Three proposed lower bounds for three attracting masses, 1, 2 and 7

In the 3D continuum (ħ = 1), three particles with masses 1, 2 and 7 have
H = p₁²/2 + p₂²/4 + p₃²/14 − 5/r₁₂ − 2/r₁₃ − 5/r₂₃.
E is the bottom of the spectrum at zero total momentum.
Test these claims.
(a) The local energy of exp(−10r₁₂/3 − 7r₁₃/4 − 70r₂₃/9) is −1063/36 − (35/6)·cos θ₁ − (350/27)·cos θ₂ − (35/18)·cos θ₃, with θᵢ the angle at i. A triangle's cosines sum to at most 3/2, at 60°, so E ≥ −1063/36 − (35/6 + 350/27 + 35/18)/2.
(b) E is concave in the inverse masses and couplings, so they may be replaced by their means, 23/42 and 4. Hall and Post's bound then gives E ≥ −(9/8)·4²/(23/42).
(c) The local energy of exp(−5r₁₂/3 − 7r₁₃/8 − 35r₂₃/9) is at least its value for a large triangle, where the 1/r terms vanish and no cosine exceeds 1: E ≥ (−25/3 − 7/4 − 175/9 − 35/6 − 350/27 − 35/18)/4.

Final and intermediate bounds are rounded outwards (lower ones down, upper ones up) unless marked otherwise, with their coefficients rounded in the safe direction. The gap comes from the printed bounds.

1. A trial state. Any state's mean energy bounds E from above. Put r₁₂ = x + y, r₁₃ = x + z, r₂₃ = y + z, with volume r₁₂r₁₃r₂₃ dx dy dz. For the weight exp(−αx − βy − γz), let Π = αβγ. In units of 1/Π³, the overlap (the integral of 1) is 2(α + β + γ)(αβ + αγ + βγ) − 4Π, and the integral of 1/r₁₂ is 2α²β² + (α + β + γ)Π. By parts, ψ = e^(−F) has ⟨p²⟩ = ⟨∇²F⟩/2. Take ψ = exp(−r₁₂/2 − r₁₃/2 − 3r₂₃/2).
ψ² has (α, β, γ) = (2, 4, 4), Π = 32 and overlap 2·10·32 − 4·32 = 512. 1/r₁₂ gives 2·8² + 320 = 448, 1/r₁₃ gives 2·8² + 320 = 448 and 1/r₂₃ gives 2·16² + 320 = 832.
Then p₁² gives (1/2)·448 + (1/2)·448 = 448, p₂² gives (1/2)·448 + (3/2)·832 = 1472 and p₃² gives (1/2)·448 + (3/2)·832 = 1472. The kinetic energy is (1/2)·448 + (1/4)·1472 + (1/14)·1472 = 4880/7 and the net attraction is 5·448 + 2·448 + 5·832 = 7296.
Multiplying the exponents by λ gives ⟨H⟩ ≤ 1.3617λ² − 14.25λ. At λ ≈ 5.232, E ≤ −14.25²/(4·1.3617) ≤ −37.28.

2. A bound that holds. Each of these momenta is conjugate to its pair's separation, and is squared using p₁ + p₂ + p₃ = 0:
k₁₂ = 0.8p₁ − p₂/5, k₁₂² = 0.8p₁² + p₂²/5 − 0.16p₃²
k₁₃ = 0.8p₁ − p₃/5, k₁₃² = 0.8p₁² − 0.16p₂² + p₃²/5
k₂₃ = 0.6p₂ − 0.4p₃, k₂₃² = −0.24p₁² + 0.6p₂² + 0.4p₃²
The kinetic energy is at least 0.522k₁₂² + 0.19k₁₃² + 0.292k₂₃², term by term:
p₁²: 0.8·0.522 + 0.8·0.19 − 0.24·0.292 ≤ 1/2
p₂²: 0.2·0.522 − 0.16·0.19 + 0.6·0.292 ≤ 1/4
p₃²: −0.16·0.522 + 0.2·0.19 + 0.4·0.292 ≤ 1/14
As ak² − g/r ≥ −g²/(4a), E ≥ −(25/0.522 + 4/0.19 + 25/0.292)/4 ≥ −38.65.

3. The claims.
(a) comes to −39.89 (rounded up). That's true, as E ≥ −38.65, but the argument fails. With unequal weights the equilateral triangle isn't the worst: the cosine terms reach 350/27 + 35/6 − 35/18 ≈ 16.85, not 10.37.
(b) comes to −32.87 (rounded down), and is false: the trial state lies at least 4.41 below it. Concavity runs the other way: the symmetric system is the mean of the six relabellings of this one, so its energy is at least E.
(c) comes to −12.57 (rounded down), and is false: the trial state lies at least 24.71 below it. Those exponents are half the cusp values, so −5/(2r₁₂) − 1/r₁₃ − 5/(2r₂₃) is left over and the local energy has no lower bound.

Result: −38.65 ≤ E ≤ −37.28. The gap is 3.7% of the trial state's total binding, 37.28.